Borromean windows of AAAAAA and its parts, in hollow wells

Particles move in the three-dimensional continuum at zero total momentum, with H = Σkᵢpᵢ² + gΣxᵢⱼ v(rᵢⱼ), p = −i∇ and v(r) = −r exp(−r). Here k = ħ²/2m is 1/2 for A, and x is 1 for AA. Like particles are bosons. For AAA, AAAA, AAAAA and AAAAAA, numbered as written, bound the critical g above which H has negative spectrum. Which can be bound while none of their parts is?

Bounds are rounded outwards (lower ones down, upper ones up), which can only narrow a proved window. The table's ratios come from the printed bounds, and are also rounded outwards.

Counting nodes at zero energy shows that p² + gv first binds at g₀ ∈ [0.67668, 0.67669]. So a pair binds at g₀(kᵢ + kⱼ)/x, which is in [0.6766, 0.6767] for AA.
If the kinetic energy T is at least Σaᵢⱼpᵢⱼ², with each pᵢⱼ conjugate to rᵢⱼ, then H ≥ 0 for g ≤ g₀ min(a/x). The naive shares (kᵢ + kⱼ)/(number of bodies − 1) drop each pair's overall motion, and Hall and Post's (kᵢ + kⱼ)(mᵢ + mⱼ)/Σm do not. Shares and their equations are exact rationals, used unrounded, and decimals of a/x are rounded down. In the other direction, a trial state has negative energy above g = ⟨T⟩/⟨−Σxv⟩.

AAA. For AA, the naive a/x = 1/2 gives 0.3383, and Hall and Post's 2/3 gives 0.4511. A Gaussian with ⟨r²⟩ ≈ 32.5 has ⟨T⟩ ≤ 0.1387 and ⟨Σxv⟩ ≤ −0.2085, so its energy is negative from g = 0.6653.

AAAA. For AA, the naive a/x = 1/3 gives 0.2255, and Hall and Post's 1/2 gives 0.3383. A Gaussian with ⟨r²⟩ ≈ 32.5 has ⟨T⟩ ≤ 0.2080 and ⟨Σxv⟩ ≤ −0.4171, so its energy is negative from g = 0.4987.

AAAAA. For AA, the naive a/x = 1/4 gives 0.1691, and Hall and Post's 2/5 gives 0.2706. A Gaussian with ⟨r²⟩ ≈ 32.5 has ⟨T⟩ ≤ 0.2773 and ⟨Σxv⟩ ≤ −0.6952, so its energy is negative from g = 0.3989.

AAAAAA. For AA, the naive a/x = 1/5 gives 0.1353, and Hall and Post's 1/3 gives 0.2255. A Gaussian with ⟨r²⟩ ≈ 32.5 has ⟨T⟩ ≤ 0.3466 and ⟨Σxv⟩ ≤ −1.042, so its energy is negative from g = 0.3327.

Sums of correlated Gaussians (their number and time in brackets) give upper bounds. The last column is the critical g relative to the g at which one of the cluster's pairs first binds, so it is at most 1.
cluster | critical g ≥ | ≤, small basis | ≤, large basis | ratio
AAA | 0.4511 | 0.5392 (8, 0.2 s) | 0.5386 (32, 3.2 s) | [0.666, 0.797]
AAAA | 0.3383 | 0.4295 (6, 0.8 s) | 0.4290 (28, 18 s) | [0.499, 0.635]
AAAAA | 0.2706 | 0.3540 (5, 7.6 s) | 0.3536 (12, 44 s) | [0.399, 0.523]
AAAAAA | 0.2255 | 0.3005 (4, 70 s) | 0.3000 (7, 160 s) | [0.333, 0.444]
AAA is bound with no bound part for 0.5386 < g ≤ 0.6766. AAAA is bound with no bound part for 0.4290 < g ≤ 0.4511. AAAAA has negative spectrum before any pair does, but AAAA is only excluded up to 0.3383, so which of them binds first is undecided. AAAAAA has negative spectrum before any pair does, but AAAAA is only excluded up to 0.2706, so which of them binds first is undecided.